Making a bootstrap see the offset charge of a Cooper-pair box with Josephson energy −0.5 cos φ − cos 4φ

An island has H = 4(n − g)² + V in units of e²/2C, with V = −0.5 cos φ − cos 4φ and offset charge g = 0.1. The phase has period 2π, and n = −i d/dφ counts Cooper pairs, with no cut-off. Bound the ground energy E₀.

Bounds, including those on the charging energy, ε and the shift, are rounded outwards (lower ones down, upper ones up). Gaps and percentages come from the printed numbers.

The charging energy is 4n² − 0.8n + 0.04. With u = exp(iφ), n − g has the same commutators as n, so squares alone can't prove more than the ground energy at g = 0. But charges are integers, which makes P = n(n − 1) nonnegative.

Subtracting
  0.5n(n − 1)
leaves the charging energy 3.5n² − 0.3n + 0.04, which is at least 0.0335 for all real n. Its offset can only raise the energy, so E₀ ≥ 0.0335 + min ε, where ε is the local energy of any exp F under 3.5n² + V. Take
  F = 0.13 cos φ + 0.02 cos 4φ
  ∂F = −0.13 sin φ − 0.08 sin 4φ
  ε = −0.040775 − 0.045 cos φ + 0.029575 cos 2φ − 0.0364 cos 3φ + 0.12 cos 4φ + 0.0364 cos 5φ + 0.0112 cos 8φ
A sum of squares proves ε ≥ −0.2, so E₀ ≥ −0.1665. On the charge states −1, 0, 1, 4,
  H = [4.84, −0.25, 0, 0; −0.25, 0.04, −0.25, −0.5; 0, −0.25, 3.24, 0; 0, −0.5, 0, 60.84],
and the vector (0.05, 1, 0.08, 0.01) gives E₀ ≤ 0.0039.

Level L imposes ⟨O†O⟩ ≥ 0 on products of up to L of V's exponentials, or up to L − 1 and one charge, and ⟨O†PO⟩ ≥ 0 on products of up to L − 1. The duals are checked exactly. The gap is the distance to the best upper bound, relative to the shift E₀(g) − E₀(0) ≈ 0.0387.

L | free moments | lower bound without P | with P | gap | seconds
1 | 10 | −0.131 | −0.113 | 2.9 | 0.02
2 | 32 | −0.038901 | −0.000237 | 0.0021 | 0.05
3 | 56 | −0.038870973 | −0.000157200 | 9.0×10⁻⁷ | 0.2

A trial state with |n| ≤ 30 gives E₀ ≤ −0.000157165. At g = 0, the last bound without P and a similar trial state put E₀(0) in [−0.038870973, −0.038870968], so the shift lies in [0.038713768, 0.038713808]. At level 2 the heaviest term with P is about 0.79 O†PO, with O ≈ 1 − 0.1u⁻¹, rounded to tenths and without any smaller terms.

kept at level 2 (selected cases) | lower bound | part of the full gain
no P | −0.03891 | 0%
only ⟨P⟩ ≥ 0 | −0.00782 | 80.4%
everything | −0.00024 | 100%

The last optimum without P has ⟨n⟩ = g and ⟨n(n − 1)⟩ = −0.080, which no integer charge allows.

As the offset varies:

g | E₀, from level 2 and a trial state
0.2 | [0.11515, 0.11530]
0.3 | [0.30393, 0.30423]
0.4 | [0.5506, 0.5517]
0.5 | [0.720, 0.735]